Is there a complete gap above band 1 of a rectangular lattice with plane group pm?

An atom in the infinite continuum has H = −∇² + V with

V = 1.5 cos x + 2 sin y − 1.5 cos x cos y.

The coordinates are the phases bᵢ·r of the cell's reciprocal basis, so ∇² = ∂x² + 1.5∂y², with energies in units of ħ²b₁²/2m. Reciprocal vectors G = (h, j) have integer entries, and |G|² = h² + 1.5j². Bound Δ = min E₂(k) − max E₁(k), over the whole Brillouin zone of the primitive cell.

Bounds are rounded outwards (lower ones down, upper ones up), and squared distances are rounded up. Percentages and bounds on Δ come from the printed numbers, unless marked “before rounding” or “by slope”.

Term by term V ≥ −(1.5×1 + 2×1 + 1.5×1) = −5, and subdividing the cell proves V ≥ v = −4.01. Treated as separate oscillators (uncertified), the wells give Δ ≈ 2.2.

well at (in units of π) | per primitive cell | V | curvatures κ | quanta √(2κ) | lowest level
(1, 1.30) | 1 | −4.00 | 2.40, 3.75 | 2.19, 2.74 | −1.54

Symmetry and time reversal leave 1/4 of the zone, a quadrilateral with corners Γ = (0, 0), X = (1/2, 0), Y = (0, 1/2) and S = (1/2, 1/2), where |k|² ≤ 5/8. Plane waves up to a cutoff give upper bounds. On the rest H(k) ≥ d(G) = (|G| − |k|max)² − 4.01. If every d exceeds 0, subtracting Σ V|G⟩⟨G|V/(d) over them (Schur) gives a lower matrix, whose levels below 0 are lower bounds at every k. Where a coarse search puts the edges, the two matrices give:

G² up to | waves | least d | E₁ at S | E₂ at X
4 | 11 | (√5.5 − 0.791)² − 4.01 ≈ −1.6 | ≤ −1.54, no lower bound | ≤ −0.16, no lower bound
9 | 23 | (√10 − 0.791)² − 4.01 ≈ 1.6 | [−1.88, −1.75] | [−0.43, −0.31]
17.5 | 51 | (√22 − 0.791)² − 4.01 ≈ 11.2 | [−1.77865, −1.77853] | [−0.32919, −0.32911]

With 51 waves, the symmetry points and corners show that Δ ≤ −0.32 + 1.78 = 1.46:

k | levels for V = 0 | E₁ | E₂
Γ | 0, 1 (×2) | [−1.81, −1.80] | [−0.13, −0.12]
X | 1/4 (×2) | [−1.80, −1.79] | [−0.33, −0.32]
Y | 3/8 (×2) | [−1.79, −1.78] | [−0.11, −0.10]
S | 5/8 (×4) | [−1.78, −1.77] | [−0.31, −0.30]

In between, use that H(k) − |k|² is affine in k. Cut the domain into six cells and freeze the lowest state of each centre. Its energy is at least E₁ and convex in k, so the corners prove E₁ ≤ −1.70:

corners | top Ritz value there
Γ, (0, 1/4), (1/4, 1/4) | −1.76, −1.77, −1.75
Γ, X, (1/4, 1/4) | −1.73, −1.72, −1.75
(0, 1/4), Y, (1/4, 1/4) | −1.77, −1.73, −1.75
(1/4, 1/4), Y, S | −1.74, −1.71, −1.70
(1/4, 1/4), X, (1/2, 1/4) | −1.75, −1.75, −1.77
(1/4, 1/4), (1/2, 1/4), S | −1.75, −1.76, −1.72

For E₂, cut the domain afresh, and in each cell add to the lower matrix a large multiple of the projector on the centre's lowest state. That has rank one, so the least eigenvalue μ is still at most E₂. For any point c, μ − |k − c|² is concave in k, so its least value at the corners bounds the whole cell. With rounded entries this gives E₂ ≥ −0.38:

corners | μ there | c | squared distance to c | least difference
Γ, Y, (1/4, 1/4) | −0.14, −0.12, −0.27 | (0.22, 0.24) | 0.14, 0.15, 0.01 | −0.28
Γ, (1/4, 0), (1/4, 1/4) | −0.16, −0.26, −0.25 | (0.25, 0.11) | 0.09, 0.02, 0.03 | −0.28
(1/4, 0), X, (1/4, 1/4) | −0.26, −0.36, −0.25 | (0.46, 0.04) | 0.05, 0.01, 0.12 | −0.37
(1/4, 1/4), Y, S | −0.24, −0.16, −0.37 | (0.46, 0.49) | 0.14, 0.22, 0.01 | −0.38
(1/4, 1/4), X, (1/2, 1/4) | −0.27, −0.34, −0.33 | (0.5, 0.11) | 0.10, 0.02, 0.03 | −0.37
(1/4, 1/4), (1/2, 1/4), S | −0.27, −0.33, −0.32 | (0.5, 0.36) | 0.09, 0.02, 0.03 | −0.36

Conversely, E₁ ≥ −1.77865 at S and E₂ ≤ −0.32911 at X, so Δ ≤ 1.44954. The slack is the distance to that, as a share of its size. Now bisect the worst cell repeatedly, each half keeping its parent's bound if that is better. Here the corner values and distances aren't rounded. For comparison, the last column uses only that √(E + 4.01) has slope at most 1 in k, with at least as many cells.

cells | max E₁ ≤ | min E₂ ≥ | Δ ≥ | slack | time | Δ ≥, by slope
2 + 2 | −1.57 | −0.47 | 1.10 | 24% | 15 ms | −1.52
6 + 6 | −1.70 | −0.37 | 1.33 | 8.2% | 64 ms | −0.32
24 + 24 | −1.768 | −0.330 | 1.438 | 0.80% | 0.3 s | 0.56
100 + 100 | −1.77830 | −0.32919 | 1.44911 | 0.030% | 1.2 s | 1.04

So 1.44911 ≤ Δ ≤ 1.44954, and the gap is complete. Before rounding, the cutoff's uncertainty in the two levels behind the upper bound makes up 46% of this interval. Discarding the cells whose bounds rule them out puts the maximum within 0.3 of S and the minimum within 0.16 of X, up to symmetry, so the gap is indirect. The oscillator estimate is about 1.5 times the gap.

The same proof at other depths gives:

V scaled by | max E₁ | min E₂ | Δ
0.25 | [0.12, 0.13] | [0.32, 0.33] | [0.19, 0.21]
0.5 | [−0.46, −0.45] | [0.22, 0.23] | [0.67, 0.69]
0.75 | [−1.10, −1.09] | [−0.01, 0.00] | [1.08, 1.10]
1 | [−1.77865, −1.77830] | [−0.32919, −0.32911] | [1.44911, 1.44954]